An organic radical with 12 nuclei, in a field

An electron spin 1/2 has H = 40 Sᶻ + Σ A S·I (model values, MHz) with 1 × ¹H (I = 1/2, A = 40), 9 × ¹H (I = 1/2, A = 8), 1 × ²H (I = 1, A = 1) and 1 × ¹³C (I = 1/2, A = −60). Bound the lowest energy E at M = Sᶻ + Σ Iᶻ = −5, 0 and 2.

Bounds are rounded outwards (lower ones down, upper ones up), and the pieces' minima and the coefficients in Hψ/ψ are rounded down. Gains and percentages come from the printed bounds.

A star of bonds has no sign problem, so by Perron–Frobenius each group's total spin K is maximal in the lowest state, K = (1/2, 9/2, 1, 1/2). Give each a piece A S·K + βSᶻ − μm, with m = Sᶻ + Kᶻ. These sum to H − μM if Σβ = 40 + 3μ, and then E ≥ μM + the sum of their minima. Their lower Breit–Rabi levels are −A/4 − μm − ½√(A²(K+½)² + 2Aβm + β²), or AK/2 ± β/2 − μm in the stretched states m = ±(K+½). With μ = 0, β = (39, 0, 1, 0) gives E ≥ −37.933 − 22.000 − 1.281 − 15.000 = −76.214 at every M.

Barta's bound is E ≥ min Hψ/ψ for any ψ > 0, with the off-diagonal elements made negative. View a group as 2K qubits with n up, and take ψ = Π zⁿ. To the diagonal energy, flip-flops add −Σ|A|z(2K − n)/2 with the electron up, and −Σ|A|n/(2z) with it down.

M = −5. The basis state Sᶻ = −1/2, Kᶻ = (1/2, −7/2, −1, −1/2) gives E ≤ −(40 + 40×1/2 − 8×7/2 − 1×1 + 60×1/2)/2 = −30.5. With μ = −5 the minima are:
  A = 40, β = 3.9, at m = 0: −10 − ½√(40² + 3.9²) ≥ −30.095
  A = 8, β = 34.3, at m = −4: −2 − 20 − ½√(40² − 2195.2 + 34.3²) ≥ −34.055
  A = 1, β = −3.9, at m = −1/2: −0.25 − 2.5 − ½√(1.5² + 3.9 + 3.9²) ≥ −5.061
  A = −60, β = −9.3, at m = 0: 15 − ½√(60² + 9.3²) ≥ −15.359
So E ≥ −30.095 − 34.055 − 5.061 − 15.359 + 25 = −59.57. With z = (1.1, 0.37, 0.035, 1), Hψ/ψ is at least:
  electron up, Σn = 1: −58.855 + 42n₁ + 5.48n₂ + 0.517n₃, least at (0, 0, 0, 1): −58.855
  electron down, Σn = 2: −6.5 − 38.182n₁ − 14.811n₂ − 14.786n₃, least at (1, 1, 0, 0): −59.493
So E ≥ −59.493 by Barta. Diagonalizing 12 states certifies [−47.1209, −47.1208], with ⟨Kᶻ⟩ ≈ (0.08, −3.72, −1.00, −0.23).

M = 0. The basis state Sᶻ = −1/2, Kᶻ = (1/2, 3/2, −1, −1/2) gives E ≤ −(40 + 40×1/2 + 8×3/2 − 1×1 + 60×1/2)/2 = −50.5. With μ = −1.4 the minima are:
  A = 40, β = 22.8, at m = 0: −10 − ½√(40² + 22.8²) ≥ −33.021
  A = 8, β = 15.5, at m = 0: −2 − ½√(40² + 15.5²) ≥ −23.450
  A = 1, β = 0.2, at m = −3/2 (stretched): 0.5 − 0.1 − 2.1 ≥ −1.700
  A = −60, β = −2.7, at m = −1 (stretched): −15 + 1.35 − 1.4 ≥ −15.050
So E ≥ −33.021 − 23.450 − 1.700 − 15.050 = −73.221. With z = (1.55, 1.55, 1, 1), Hψ/ψ is at least:
  electron up, Σn = 6: −111.3 + 51n₁ + 10.2n₂ + n₃, least at (0, 3, 2, 1): −78.7
  electron down, Σn = 7: −6.5 − 32.904n₁ − 6.581n₂ − n₃, least at (1, 6, 0, 0): −78.89
So E ≥ −78.89 by Barta. Diagonalizing 24 states certifies [−62.091, −62.090], with ⟨Kᶻ⟩ ≈ (0.33, 1.40, −0.99, −0.39).

M = 2. The basis state Sᶻ = −1/2, Kᶻ = (1/2, 7/2, −1, −1/2) gives E ≤ −(40 + 40×1/2 + 8×7/2 − 1×1 + 60×1/2)/2 = −58.5. With μ = −0.8 the minima are:
  A = 40, β = 28.7, at m = 0: −10 − ½√(40² + 28.7²) ≥ −34.616
  A = 8, β = 9, at m = 2: −2 + 1.6 − ½√(40² + 288 + 9²) ≥ −22.587
  A = 1, β = 1.5, at m = −1/2: −0.25 − 0.4 − ½√(1.5² − 1.5 + 1.5²) ≥ −1.517
  A = −60, β = −1.6, at m = 0: 15 − ½√(60² + 1.6²) ≥ −15.011
So E ≥ −34.616 − 22.587 − 1.517 − 15.011 − 1.6 = −75.331. With z = (1.9, 2.6, 1, 1), Hψ/ψ is at least:
  electron up, Σn = 8: −156.1 + 58n₁ + 14.4n₂ + n₃, least at (0, 5, 2, 1): −82.1
  electron down, Σn = 9: −6.5 − 30.527n₁ − 5.539n₂ − n₃, least at (1, 8, 0, 0): −81.339
So E ≥ −82.1 by Barta. Diagonalizing 24 states certifies [−66.356, −66.355], with ⟨Kᶻ⟩ ≈ (0.41, 3.44, −0.99, −0.44).

Each bound's distance from the upper end of E's enclosure, relative to that end's gain below the basis state. The last two bounds optimize a log ψ that is quadratic in the n's:
M | gain | pieces | Barta | quadratic, lower | quadratic, upper
−5 | 16.6208 | 75% | 74% | −47.1209 (<0.01%) | −47.1208 (<0.01%)
0 | 11.59 | 96.0% | 145% | −63.05 (8.3%) | −62.028 (0.53%)
2 | 7.855 | 114% | 200% | −67.09 (9.4%) | −66.298 (0.73%)